The best order of 9 unequal ions in a linear harmonic trap

9 classical particles move on the x axis: 3 of kind A (charge q = 1, trap energy x²), 4 of kind B (charge q = 1, trap energy 1.5x²) and 2 of kind C (charge q = 2, trap energy 2x²). A pair at distance r adds qq′/r. Find the order in the ground state, and enclose its energy E₀.

Bounds, including the cost of other orders, are rounded outwards (lower ones down, upper ones up), and the closest rival's energy down and its slack up. Percentages come from the printed bounds.

Clusters first. Write each trap energy as kx²/2. The k total 26, so Lagrange's identity bounds the trap energy below by Σ_pairs kk′r²/52, and each pair can be minimized alone.
pair | number | energy | best r | minimum
AA | 3 | (1/13)r² + 1/r | 1.866 | 0.8037
AB | 12 | (3/26)r² + 1/r | 1.63 | 0.9201
AC | 6 | (2/13)r² + 2/r | 1.866 | 1.6075
BB | 6 | (9/52)r² + 1/r | 1.424 | 1.0532
BC | 8 | (3/13)r² + 2/r | 1.63 | 1.8401
CC | 1 | (4/13)r² + 4/r | 1.866 | 3.2150
So E₀ ≥ 47.35. The sum of a triple's three such pair energies has the minimum (certified as below) AAA 2.690 (×1), ABA 2.832 (×12), ACA 4.382 (×6), ABB 3.160 (×18), ABC 4.685 (×24), ACC 7.065 (×3), BBB 3.525 (×4), BBC 5.190 (×12), CBC 7.436 (×4). Each pair lies in 7 triples, and dividing the total by 7 gives E₀ ≥ 51.37. The 126 clusters of 4, divided by 21, give 54.69. The 126 clusters of 5, divided by 35, give 57.48.

In a fixed order each pair energy is convex in x′ − x, so it lies above its tangent at trial positions, a constant force qq′/r². The particles then decouple. With G the net force on one from the others, minimizing kx²/2 − Gx gives E ≥ E_trial − Σ (kx − G)²/(2k) for that whole order. Take AACBBBBCA at −2.35, −1.73, −1.07, −0.47, −0.04, 0.38, 0.82, 1.46, 2.26. For each later particle, a row gives the distance, the pair energy and the force on that particle.
A₁ | 0.62, 1.613, 2.601 | 1.28, 1.563, 1.221 | 1.88, 0.532, 0.283 | 2.31, 0.433, 0.187 | 2.73, 0.366, 0.134 | 3.17, 0.315, 0.1 | 3.81, 0.525, 0.138 | 4.61, 0.217, 0.047
A₂ | 0.66, 3.03, 4.591 | 1.26, 0.794, 0.63 | 1.69, 0.592, 0.35 | 2.11, 0.474, 0.225 | 2.55, 0.392, 0.154 | 3.19, 0.627, 0.197 | 3.99, 0.251, 0.063
C₃ | 0.6, 3.333, 5.556 | 1.03, 1.942, 1.885 | 1.45, 1.379, 0.951 | 1.89, 1.058, 0.56 | 2.53, 1.581, 0.625 | 3.33, 0.601, 0.18
B₄ | 0.43, 2.326, 5.408 | 0.85, 1.176, 1.384 | 1.29, 0.775, 0.601 | 1.93, 1.036, 0.537 | 2.73, 0.366, 0.134
B₅ | 0.42, 2.381, 5.669 | 0.86, 1.163, 1.352 | 1.5, 1.333, 0.889 | 2.3, 0.435, 0.189
B₆ | 0.44, 2.273, 5.165 | 1.08, 1.852, 1.715 | 1.88, 0.532, 0.283
B₇ | 0.64, 3.125, 4.883 | 1.44, 0.694, 0.482
C₈ | 0.8, 2.5, 3.125
particle | G | kx | slack
A₁ | −4.711 | −4.7 | 3.0×10⁻⁵
A₂ | −3.609 | −3.46 | 0.0056
C₃ | −3.945 | −4.28 | 0.014
B₄ | −1.595 | −1.41 | 0.0057
B₅ | −0.269 | −0.12 | 0.0037
B₆ | 1.2 | 1.14 | 0.00060
B₇ | 2.567 | 2.46 | 0.0019
C₈ | 5.859 | 5.84 | 4.5×10⁻⁵
A₉ | 4.503 | 4.52 | 7.2×10⁻⁵
The rows' pair energies sum to 5.564 + 6.16 + 9.894 + 5.679 + 5.312 + 4.657 + 3.819 + 2.5, and the trap adds 21.735. The minimum for AACBBBBCA is therefore in [65.288, 65.320].

trial for AACBBBBCA | lower | upper | gap/E₀
equal spacing 0.6 from −2.5, matched to the equilibrium | 54 | 68 | 21%
equilibrium rounded to 0.1 | 61.4 | 65.6 | 6.4%
equilibrium rounded to 0.01 | 65.288 | 65.320 | 0.049%
equilibrium rounded to 0.001 | 65.31800 | 65.31815 | 0.00023%
Measured from the final upper bound, the cluster bounds leave 28%, 21%, 16% and 12%.

The closest rival, ACABBBBCA, taken at −2.32, −1.53, −0.91, −0.46, −0.03, 0.39, 0.83, 1.47, 2.26, has the unbalanced forces 0.029, 0.001, −0.078, 0.289, −0.231, −0.013, 0.047, −0.125, 0.072, so it can't go below its energy less its slack, 65.596 − 0.029 = 65.567. Certifying all 636 orders (up to reflection) at their equilibria, in interval arithmetic, took 2.1 s. The table has the lowest 14 and the highest two.
rank | order | spacings | E, at least
1 | AACBBBBCA | 0.62, 0.67, 0.59, 0.43, 0.42, 0.44, 0.64, 0.80 | 65.31813
2 | ACABBBBCA | 0.79, 0.62, 0.45, 0.42, 0.42, 0.44, 0.64, 0.80 | 65.595
3 | AABBBBCCA | 0.62, 0.53, 0.45, 0.43, 0.43, 0.57, 0.78, 0.80 | 65.751
4 | AACBBBBAC | 0.62, 0.67, 0.59, 0.43, 0.42, 0.43, 0.49, 0.69 | 65.764
5 | AABCBBBCA | 0.62, 0.54, 0.58, 0.56, 0.43, 0.44, 0.64, 0.80 | 65.772
6 | AAABBBBCC | 0.61, 0.51, 0.47, 0.43, 0.42, 0.43, 0.60, 0.87 | 65.827
7 | ACBABBBCA | 0.79, 0.63, 0.43, 0.42, 0.42, 0.44, 0.64, 0.80 | 65.892
8 | AABBBCBCA | 0.62, 0.53, 0.45, 0.43, 0.55, 0.57, 0.65, 0.80 | 65.967
9 | AABBCBBCA | 0.62, 0.53, 0.46, 0.55, 0.55, 0.45, 0.64, 0.80 | 65.980
10 | ACBBABBCA | 0.79, 0.63, 0.44, 0.42, 0.42, 0.44, 0.63, 0.79 | 65.984
11 | AACBBBCBA | 0.62, 0.67, 0.59, 0.43, 0.43, 0.58, 0.62, 0.66 | 66.027
12 | ACABBBBAC | 0.79, 0.62, 0.45, 0.42, 0.42, 0.43, 0.49, 0.69 | 66.043
13 | ACBBBBAAC | 0.80, 0.64, 0.44, 0.42, 0.42, 0.45, 0.47, 0.68 | 66.062
14 | AABBBBCAC | 0.62, 0.53, 0.45, 0.43, 0.42, 0.57, 0.62, 0.69 | 66.164
635 | BBAAACCBB | 0.52, 0.43, 0.42, 0.42, 0.54, 0.70, 0.58, 0.54 | 71.85
636 | BBCAAACBB | 0.54, 0.57, 0.55, 0.42, 0.42, 0.55, 0.57, 0.54 | 71.91
The first equilibrium's energy is at most 65.31814. So 65.31813 ≤ E₀ ≤ 65.31814, and the ground state is AACBBBBCA. Any inequivalent order costs at least 0.27 more, about 0.41% of E₀.